Quantum free energy of an ion in a soft cubic cage at T = 1/2

With ħ and Boltzmann's constant 1, H = (p_x² + p_y² + p_z²)/2 + V on the whole of space, and V = (1/2)x² + (1/2)y² + (1/2)z² + (1/4)(x² + y² + z²)² + (1/4)x⁴ + (1/4)y⁴ + (1/4)z⁴. Bound F = −T ln Z, where Z = tr e^(−H/T).

Bounds are rounded outwards (lower ones down, upper ones up), and the gaps between them come from the printed numbers, unless stated otherwise.

Expanded, V = (1/2)x⁴ + (1/2)x²y² + (1/2)x²z² + (1/2)y⁴ + (1/2)y²z² + (1/2)z⁴ + (1/2)x² + (1/2)y² + (1/2)z².

Take a Gaussian state centred at 0 with covariances [2/7, 0, 0; 0, 2/7, 0; 0, 0, 2/7] in position and [1, 0, 0; 0, 1, 0; 0, 0, 1] in momentum. By Wick, ⟨x⁴⟩ = 12/49, ⟨x²y²⟩ = 4/49, ⟨x²z²⟩ = 4/49, ⟨y⁴⟩ = 12/49, ⟨y²z²⟩ = 4/49, ⟨z⁴⟩ = 12/49, ⟨x²⟩ = 2/7, ⟨y²⟩ = 2/7 and ⟨z²⟩ = 2/7, so ⟨H⟩ = 3/2 + 6/49 + 2/49 + 2/49 + 6/49 + 2/49 + 6/49 + 1/7 + 1/7 + 1/7 = 237/98. The covariances' product has eigenvalues (n + ½)² = 2/7, 2/7, 2/7, and those Bose occupations give the entropy S = Σ[(n + 1)ln(n + 1) − n ln n] ≈ 0.4540. Any state has ⟨H⟩ − TS ≥ F (Gibbs–Bogoliubov), so F ≤ 2.1914.

Oscillator states |n,m,l⟩ of frequencies 7/4, 7/4 and 7/4 have ⟨H⟩ = (12/49)n² + (8/49)nm + (8/49)nl + (12/49)m² + (8/49)ml + (12/49)l² + (615/392)n + (615/392)m + (615/392)l + 1749/784, whose lowest values are 2.231, 4.045, 4.045, 4.045, 6.022, 6.022, 6.022. By Peierls's inequality their Boltzmann factors sum to at most Z, so all those with n, m, l ≤ 9 together give F ≤ 2.1915.

From below, V = (7/6)x² + (7/6)y² + (7/6)z² − 1/3 + P with P = (1/4)(x² + y² + z² − 1)² + (1/4)(x² − 1/3)² + (1/4)(y² − 1/3)² + (1/4)(z² − 1/3)² ≥ 0. Dropping P lowers every level, and leaves a harmonic well with floor −1/3 and ω² = 7/3, 7/3, 7/3. The floor plus Σ T ln(2 sinh(ω/2T)), about −0.3333 + 0.7396 + 0.7396 + 0.7396, gives F ≥ 1.8855.

Another split, picked for its gap in a larger basis, is V = (15/4)x² + (15/4)y² + (15/4)z² − 127/16 + P with P = (1/4)(x² + y² + z² − 5)² + (1/4)(x² − 3/2)² + (1/4)(y² − 3/2)² + (1/4)(z² − 3/2)². Now keep P, and let Π project on the harmonic well's states of few quanta. The levels of ΠHΠ bound F from above. Replacing P by the smaller PΠ(ΠPΠ)⁻¹ΠP (Bazley–Fox) bounds it from below, and changes only finitely many harmonic levels, so the rest sum exactly. Gaps are relative to the estimated mean energy above V's minimum, Δ ≈ 2.37.
quanta | states | F ≥ | F ≤ | gap/Δ | time
1 | 4 | 0.561 | 2.490 | 81% | <0.01 s
2 | 10 | 2.005 | 2.204 | 8.4% | <0.01 s
3 | 20 | 2.162 | 2.183 | 0.89% | 0.01 s
4 | 35 | 2.1712 | 2.1728 | 0.068% | 0.02 s
6 | 84 | 2.17164 | 2.17180 | 0.0068% | 0.06 s
8 | 165 | 2.1716769 | 2.1716835 | 0.00028% | 0.2 s
11 | 364 | 2.1716779 | 2.1716783 | 1.7×10⁻⁵% | 0.9 s
With 20 states the first levels lie in [2.20, 2.23], [3.97, 3.99], [3.97, 3.99], [3.97, 3.99], [5.36, 6.24], [5.36, 6.24], [5.36, 6.24]. With the first split, 84 states would leave an unrounded gap of 0.044% of Δ. That split's harmonic bound beats the first row's lower bound.

These are the bounds on F over a range of temperatures, with each simple method's parameters chosen anew.
T | harmonic: F ≥ | 364 states | Gaussian: F ≤ | Peierls: F ≤
1 | 1.269 | [1.689, 1.690] | 1.732 | 1.724
1/2 | 1.885 | [2.171, 2.172] | 2.192 | 2.192
1/4 | 1.956 | [2.215, 2.216] | 2.231 | 2.231
1/8 | 1.957 | [2.215, 2.216] | 2.231 | 2.231